First hole band in a continuum model of twisted bilayer MoS₂ at 1.5°

Take a moiré period of 12.1 nm and a mass of 0.55 mₑ, rounded so that a wave p = (h, j), in reciprocal vectors 60° apart, costs 25|p|² = 25(h² + hj + j²) meV. Summing over g = (1, 0), (−1, 1), (0, −1), and with illustrative couplings, one valley's holes see −42 Σ cos(g·r + 90°) in layer 1 and −42 Σ cos(g·r − 90°) in layer 2. Tunnelling out of layer 2 multiplies by −9 Σ exp(iq·r), over q = (−1/3, −1/3), (2/3, −1/3), (−1/3, 2/3). Bloch vector k has p = k + G + K in layer 1 and k + G − K in layer 2, with K = (1/3, 1/3). G is any reciprocal vector. With bands E₁(k) ≤ E₂(k) ≤ …, bound the first one's width W and the gap Δ = min E₂ − max E₁, and test whether the band is topological.

Bounds not marked as approximate are rounded outwards (lower ones down, upper ones up), scaled squared distances up and margins down. Percentages and bounds on W and Δ come from the printed numbers.

The potential is at least −109.2 and the tunnelling at most 27 in norm, so H ≥ 25|p|² − 136.2. Using that on the waves beyond a cutoff, in the Schur complement, gives a lower matrix to set against Ritz's. At Γ and ±K, combine each wave with its turns by 120°, which takes (1, 0) to (−1, 1), and by 240°, weighted by 1, ωᵐ and ω²ᵐ, with ω = exp(2πi/3). H conserves this rotation index m, and the waves with |p|² ≤ 1/3 give these small matrices:

k | m | layer: diagonal entry | size of coupling | lowest level ≤ | with more waves
Γ | 0 | 1: 25/3 − 42 cos 90° = 25/3; 2: 25/3 − 42 cos 90° = 25/3 | 18 | −9.666 | [−23.188, −23.187]
Γ | 1 | 1: 25/3 − 42 cos 210° ≈ 44.7064; 2: 25/3 − 42 cos 210° ≈ 44.7064 | 9 | 35.707 | [−21.705, −21.704]
Γ | 2 | 1: 25/3 − 42 cos 330° ≈ −28.0397; 2: 25/3 − 42 cos 330° ≈ −28.0397 | 9 | −37.039 | [−61.284, −61.283]
K | 0 | 1: 25/3 − 42 cos 90° = 25/3; 2: 0 | 9√3 | −11.969 | [−60.841, −60.840]
K | 1 | 1: 25/3 − 42 cos 330° ≈ −28.0397 | – | −28.039 | [−60.768, −60.767]
K | 2 | 1: 25/3 − 42 cos 210° ≈ 44.7064 | – | 44.707 | [−20.626, −20.625]

Inversion with the layers swapped gives −K the levels of K, with the same m. In the whole zone |k| ≤ 1/√3, and one lower matrix serves for all levels below −59 if the omitted waves lie higher:

waves | omitted waves at least | upper − lower for E₁ and E₂ at the corners
24 | 25(√(13/3) − 1/√3)² − 136.2 ≈ −80 | no bound
42 | 25(√(19/3) − 1/√3)² − 136.2 ≈ −42 | up to about 45
72 | 25(√(31/3) − 1/√3)² − 136.2 ≈ 38 | up to about 0.26
108 | 25(√(49/3) − 1/√3)² − 136.2 ≈ 164 | up to about 0.0049
180 | 25(√(76/3) − 1/√3)² − 136.2 ≈ 360 | up to about 9.8×10⁻⁶

The symmetry k → −k, the rotations and a mirror with complex conjugation leave 1/12 of the zone, a triangle with corners Γ = (0, 0), M = (1/2, 0) and K = (1/3, 1/3). Cut it into cells, and let μ ≤ E₁ be the lower matrix's least eigenvalue. For any point c, μ − 25|k − c|² is concave in k, so its least value at the corners bounds the whole cell. With rounded entries, four triangles give E₁ ≥ −61.712:

corners | μ there | c | 25 × squared distance to c | least difference
Γ, (1/4, 0), (1/12, 1/12) | −61.284, −61.173, −61.246 | (0.12, 0) | 0.360, 0.423, 0.131 | −61.644
(1/12, 1/12), (1/4, 0), (1/6, 1/6) | −61.246, −61.173, −61.137 | (0.15, 0.08) | 0.106, 0.210, 0.231 | −61.383
(1/6, 1/6), M, K | −61.137, −60.982, −60.841 | (0.32, 0.16) | 0.564, 0.730, 0.814 | −61.712
(1/4, 0), M, (1/6, 1/6) | −61.173, −60.982, −61.137 | (0.32, 0.08) | 0.423, 0.610, 0.444 | −61.596

From above, freeze each cell's lowest state at its centre. Its energy is convex in k, so the corners prove E₁ ≤ −60.138, as the two worst cells each keep the better bound that the same test gave on a larger cell, from which they were cut:

corners | frozen state's energy there | bound kept from a larger cell
Γ, (1/4, 0), (1/6, 1/6) | −60.583, −60.955, −60.757 | –
(1/6, 1/6), (1/3, 1/12), K | −60.739, −60.827, −60.065 | −60.138 on (1/6, 1/6), M, K
(1/4, 0), M, (1/6, 1/6) | −60.949, −60.186, −60.751 | –
(1/3, 1/12), M, K | −60.798, −60.593, −60.105 | −60.138 on (1/6, 1/6), M, K

E₂ is bounded from below like E₁, after adding to the lower matrix a large multiple of the projector on the centre's lowest state, which has rank one. Conversely, E₁ ≤ −61.28317 at Γ, E₁ ≥ −60.84006 at K and E₂ ≤ −60.76748 at K, so Δ ≤ 0.07258 and W ≥ 0.44311. The slack is the distance to that, as a share of it. Now bisect the worst cell repeatedly, each half keeping its parent's bound if that is better. Here the corner values and distances aren't rounded.

triangles, at most | min E₁ ≥ | max E₁ ≤ | min E₂ ≥ | W ≤ | slack | time
4 | −61.692 | −60.138 | −61.239 | 1.554 | 251% | 0.7 s
16 | −61.327 | −60.765 | −60.793 | 0.562 | 27% | 2.8 s
64 | −61.28319 | −60.84005 | −60.76749 | 0.44314 | 0.0068% | 12 s

So 0.44311 ≤ W ≤ 0.44314 and 0.07256 ≤ Δ ≤ 0.07258 meV. The band is isolated, with Δ/W ≥ 0.16, and has m = 2, 0 and 0 at Γ, K and −K. Up to sign, their sum is the Chern number modulo 3, so it isn't zero.

As the bias (half of which is added to layer 1, and half taken from the last layer) varies from its 0 meV, these are the lowest state's m and the least margin by which it lies below the next:

bias | Γ | K | −K
0 | 2, by 1.0 | 0, by 0.072 | 0, by 0.072
5 | 2, by 5.0 | 0, by 5.0 | 1, by 4.8
15 | 2, by 14 | 0, by 14 | 1, by 14
40 | 2, by 39 | 0, by 39 | 1, by 38
80 | 2, by 42 | 0, by 43 | 1, by 42

So bands 1 and 2 touch at −K between 0 and 5.